16 s and d bosons between the U(5), O(6) and SU(3) limits: the lowest L = 0 level

In the interacting boson model of a nucleus, 16 bosons occupy one s and five d states. With n_d the number of d bosons, d̃_m = (−1)^m d_(−m) and T_k = [d† × d̃] coupled to rank k,
H = 80 n_d − Q·Q, Q = d†s + s†d̃ − 0.2 (√7/2) T₂,
in units of the quadrupole strength. Bound E, the lowest energy with angular momentum L = 0.

After allowing for any numerical error, bounds are rounded outwards (lower ones down, upper ones up), and gaps come from the printed numbers. In the pair matrices, diagonal elements are rounded down, and the others away from zero.

Q = 0.8 Q′ + 0.2 Q″ mixes generators of O(6) and SU(3), so Q·Q = 0.8 Q′·Q′ + 0.2 Q″·Q″ − 0.28 T₂·T₂. In the labels σ of O(6) and τ of O(5), Q′·Q′ = σ(σ + 4) − τ(τ + 3), while Q″·Q″ = C/2 − 3L(L + 1)/8 with the SU(3) Casimir C = λ² + μ² + λμ + 3λ + 3μ, and T₂·T₂ = [4n_d(n_d + 5) − 4τ(τ + 3) + L(L + 1)]/14. So at L = 0, H = f − 0.8 σ(σ + 4) − 0.1 C, with f = 80.4 n_d + 0.08 n_d² + 0.72 τ(τ + 3), and E is at least the sum of the parts' minima. This L allows τ = 0, 3, 6, 9, 12, … with n_d = τ, τ + 2, …, and f is least at n_d = 0, τ = 0. With σ ≤ 16 and C ≤ 32·35 (at λ = 32, μ = 0), E ≥ 0 − 256 − 112 ≥ −368.00. The first two parts both conserve τ, and together are tridiagonal in n_d, since σ(σ + 4) = 16·20 − P†P with P = d̃·d̃ − s². At τ = 0 the diagonal is (−64, 58.72, 194.88, 344.48, 507.52, 684, 873.92, 1077.28, 1294.08) and the off-diagonal −0.8·(√2400, √5096, √7128, √7920, √7280, √5400, √2856, √608), with no eigenvalue below −76.52. Next, τ = 3 has none below 108.63, τ = 6 none below 328.42 and τ = 9 none below 578.81, nor do the remaining τ. So E ≥ −76.52 − 112 ≥ −188.52.

H is also a sum over 120 pairs, once one-body terms are shared among 15 partners. On the pair states (s², d²) of spin 0, (sd, d²) of spin 2 and d² of spin 4, the pair Hamiltonian, rounded so that its lowest eigenvalues can only fall, is [−0.6667, −4.4722; −4.4722, 10.384], [2.9286, 0.7484; 0.7484, 10.554] and 10.484, with lowest eigenvalues ≥ −2.2499, 2.8558 and 10.484. So E ≥ 120·(−2.2499) ≥ −269.99. Fixing ⟨L·L⟩ = 0 gives −169.12. That optimum is no state, since its unrounded moments give ⟨|d†s − s†d̃|²⟩ ≈ −92 and ⟨T₃·T₃⟩ ≈ −6.6.

Squares of one-body operators can't be negative, so they can be subtracted from H first, as can any multiple of L·L, which vanishes in this sector. The best choice, rounded, is O₁†·O₁ + 8.7307 T₃·T₃ + 0.85177 L·L, with O₁ = −0.3925 d†s + 1.5002 s†d̃ + 0.3611 (√7/2) T₂. The pair matrices become [−0.7694, −1.8389; −1.8389, 41.9531], [−0.8482, 0.0001; 0.0001, −0.8484] and −0.8484, with lowest eigenvalues ≥ −0.8485, −0.8485 and −0.8484. So E ≥ 120·(−0.8485) ≥ −101.82. Unrounded, the bound is −101.81. Reoptimized, it falls to −132.73 without the squares of rank 2 and −102.05 without T₃·T₃, while any other one kind can be left out to these digits.

The lowest L = 0 states of the three symmetry limits, and diagonalization (915 states), give upper bounds. The relaxations' moments are uncertified.
source | bound on E | ⟨n_d⟩ | ⟨n_d²⟩ | ⟨Q·Q⟩
U(5) vibrator | ≤ −79.99 | 0 | 0 | 80.00
O(6) γ-soft rotor | ≤ 242.92 | 7.06 | 54.26 | 321.79
SU(3) rotor | ≤ 509.40 | 10.32 | 110.34 | 316.42
diagonalization | ≤ −101.48 | 0.38 | 0.89 | 131.85
with squares (30 ms) | ≥ −101.81 | 0.40 | 0.91 | 133.67
pairs and L·L (20 ms) | ≥ −169.12 | 0.94 | 15.10 | 244.61
So −101.81 ≤ E ≤ −101.48, with the lower bound from the unrounded squares, which aren't printed. Relative to the quadrupole energy 131.85, the gaps are 202% for the separate Casimirs, 66% for the tridiagonal bound, 51% for pairs with ⟨L·L⟩ fixed and 0.25% with squares.

Two lower bounds and the upper bound, for even L up to 8:
L | tridiagonal | with squares | E ≤
0 | −188.52 | −101.81 | −101.48
2 | −130.46 | −94.60 | −50.57
4 | −67.32 | −77.19 | 6.01
6 | 0.62 | −49.80 | 67.85
8 | 73.13 | −12.44 | 134.64
E(2) − E(0) lies between 6.88 and 51.24, and the ratio [E(4) − E(0)]/[E(2) − E(0)] between 0.67 and 15.63.